The order of the low levels of LiH₂³⁺ (isosceles triangle with apex angle 45°, R = 1.25 bohr)

Two electrons move in the continuum around fixed nuclei: H(1) and H(2) are each a distance R from Li, at an angle of 45°, where R = 1.25. In atomic units Ĥ = h₁ + h₂ + 1/r₁₂, with h = −∇²/2 − 1/r_H(1) − 3/r_Li − 1/r_H(2). Energies omit the nuclear repulsion, 1/0.957 + 2·3/1.25 ≈ 5.845. The point group is C2v, with H(1) at (0, 0.48, −0.69), Li at (0, 0, 0.46) and H(2) at (0, −0.48, −0.69). Levels are numbered 1¹A₁, 2¹A₁, … in each sector. How much of their order can be proved?

Bounds are rounded outwards (lower ones down, upper ones up). Gaps come from the printed numbers.

The states of h below −0.59 are counted by the eigenvalues above 1 of its Birman–Schwinger kernel. Expanding that in 1950 Sturmians, with a bound on the rest, shows that eigenvalue number 31 is at most 0.95, so there are only 30: 13×a₁ + 7×b₂ + 7×b₁ + 3×a₂. Gaussian orbitals |i⟩ approximate those, and 4×a₁ + 2×b₂ + 2×b₁ + a₂ more allow for correlation. Bounds on their residuals prove h ≥ Σ eᵢ|i⟩⟨i| − 0.59(1 − P), where P projects on all 39. These are the main ones used below, with their radius about the centre of charge, their mean inverse distance from each kind of centre (which shows where they sit) and their e:

orbital | √⟨r²⟩ | ⟨1/r_H(1)⟩ | ⟨1/r_Li⟩ | e
1a₁ | 0.703 | 0.85 | 2.94 | −6.147
2a₁ | 1.13 | 1.37 | 1.04 | −3.395
1b₂ | 1.38 | 0.90 | 0.87 | −2.568
1b₁ | 1.45 | 0.71 | 0.88 | −2.387
3a₁ | 1.9 | 0.51 | 0.85 | −2.048
4a₁ | 2.2 | 0.65 | 0.63 | −1.516
2b₂ | 2.1 | 0.66 | 0.62 | −1.498
5a₁ | 2.6 | 0.53 | 0.51 | −1.401
2b₁ | 2.3 | 0.54 | 0.55 | −1.388

Without repulsion a configuration has its bare energy, the sum of its e. A state with an electron outside P is only known to lie above −6.147 − 0.59 = −6.737, a ceiling on every bound from these orbitals. Bazley's projection restores part of the repulsion: by Cauchy–Schwarz, 1/r₁₂ is at least the operator that is (Q r₁₂ Q)⁻¹ on a set Q of configurations and 0 elsewhere, so that replacement lowers every level. Here Q holds all 1521 products, and the true Ĥ in the same space gives upper bounds (19 s). Each gap is relative to the level's distance below the one-electron ion at −6.145.

level | leading configuration (uncertified) | its bare energy | lower | upper | gap
1¹A₁ | (1a₁)² 96% | −6.147 − 6.147 = −12.294 | −10.735 | −10.601 | 3.0%
1³A₁ | 1a₁ 2a₁ 99% | −6.147 − 3.395 = −9.542 | −8.786 | −8.770 | 0.61%
2¹A₁ | 1a₁ 2a₁ 94% | −6.147 − 3.395 = −9.542 | −8.598 | −8.529 | 2.9%
1³B₂ | 1a₁ 1b₂ 97% | −6.147 − 2.568 = −8.715 | −7.985 | −7.969 | 0.88%
1¹B₂ | 1a₁ 1b₂ 94% | −6.147 − 2.568 = −8.715 | −7.909 | −7.876 | 1.9%
1³B₁ | 1a₁ 1b₁ 96% | −6.147 − 2.387 = −8.534 | −7.812 | −7.796 | 0.97%
1¹B₁ | 1a₁ 1b₁ 92% | −6.147 − 2.387 = −8.534 | −7.739 | −7.709 | 1.9%
2³A₁ | 1a₁ 3a₁ 95% | −6.147 − 2.048 = −8.195 | −7.580 | −7.566 | 0.99%
3¹A₁ | 1a₁ 3a₁ 88% | −6.147 − 2.048 = −8.195 | −7.513 | −7.478 | 2.6%
3³A₁ | 1a₁ 4a₁ 69% | −6.147 − 1.516 = −7.663 | −7.196 | −7.177 | 1.8%
4¹A₁ | 1a₁ 4a₁ 63% | −6.147 − 1.516 = −7.663 | −7.158 | −7.116 | 4.3%
2³B₂ | 1a₁ 2b₂ 91% | −6.147 − 1.498 = −7.645 | −7.120 | −7.095 | 2.6%
2¹B₂ | 1a₁ 2b₂ 87% | −6.147 − 1.498 = −7.645 | −7.109 | −7.080 | 3.1%
4³A₁ | 1a₁ 5a₁ 69% | −6.147 − 1.401 = −7.548 | −7.088 | −7.071 | 1.8%
5¹A₁ | 1a₁ 5a₁ 68% | −6.147 − 1.401 = −7.548 | −7.081 | −7.060 | 2.3%
2³B₁ | 1a₁ 2b₁ 91% | −6.147 − 1.388 = −7.535 | −7.059 | −7.041 | 2.0%
2¹B₁ | 1a₁ 2b₁ 87% | −6.147 − 1.388 = −7.535 | −7.049 | −7.028 | 2.4%

The same calculation puts every other level at −7.001 or above, so exactly 9·1 + 8·3 = 33 states lie lower, counting each level's spin and spatial degeneracy. The proved order is 1¹A₁ < 1³A₁ < 2¹A₁ < 1³B₂ < 1¹B₂ < 1³B₁ < 1¹B₁ < 2³A₁ < 3¹A₁ < 3³A₁ < {4¹A₁, 2³B₂, 2¹B₂, 4³A₁, 5¹A₁} < {2³B₁, 2¹B₁}, with chains of overlapping enclosures in braces. Within braces, 4¹A₁ lies below 2¹B₂, 4³A₁ and 5¹A₁; 2³B₂ lies below 4³A₁ and 5¹A₁.

Separate Temple–Lehmann bounds with correlated Gaussians narrow 1¹A₁ to [−10.61213605, −10.61212814], 1³A₁ to [−8.7721062, −8.7720711] and 1³B₂ to [−7.972424, −7.972221].

Where one configuration makes up at least half of both a triplet and a singlet of the same symmetry, the best of these enclosures test Hund's rule. The means are those of the pure configuration in each spin:

configuration | levels | ⟨r₁₂⟩ | ⟨1/r₁₂⟩ | singlet − triplet | lower level
1a₁ 2a₁ | 1³A₁, 2¹A₁ | 1.45, 1.29 | 0.792, 1.06 | [0.1740711, 0.2431062] | triplet
1a₁ 1b₂ | 1³B₂, 1¹B₂ | 1.50, 1.38 | 0.781, 0.929 | [0.063221, 0.096424] | triplet
1a₁ 1b₁ | 1³B₁, 1¹B₁ | 1.52, 1.40 | 0.781, 0.929 | [0.057, 0.103] | triplet
1a₁ 3a₁ | 2³A₁, 3¹A₁ | 1.78, 1.73 | 0.666, 0.810 | [0.053, 0.102] | triplet
1a₁ 4a₁ | 3³A₁, 4¹A₁ | 2.27, 2.24 | 0.551, 0.622 | [0.019, 0.080] | triplet
1a₁ 2b₂ | 2³B₂, 2¹B₂ | 2.03, 2.01 | 0.589, 0.625 | [−0.014, 0.040] | undecided
1a₁ 5a₁ | 4³A₁, 5¹A₁ | 2.54, 2.54 | 0.472, 0.499 | [−0.010, 0.028] | undecided
1a₁ 2b₁ | 2³B₁, 2¹B₁ | 2.26, 2.25 | 0.529, 0.555 | [−0.008, 0.031] | undecided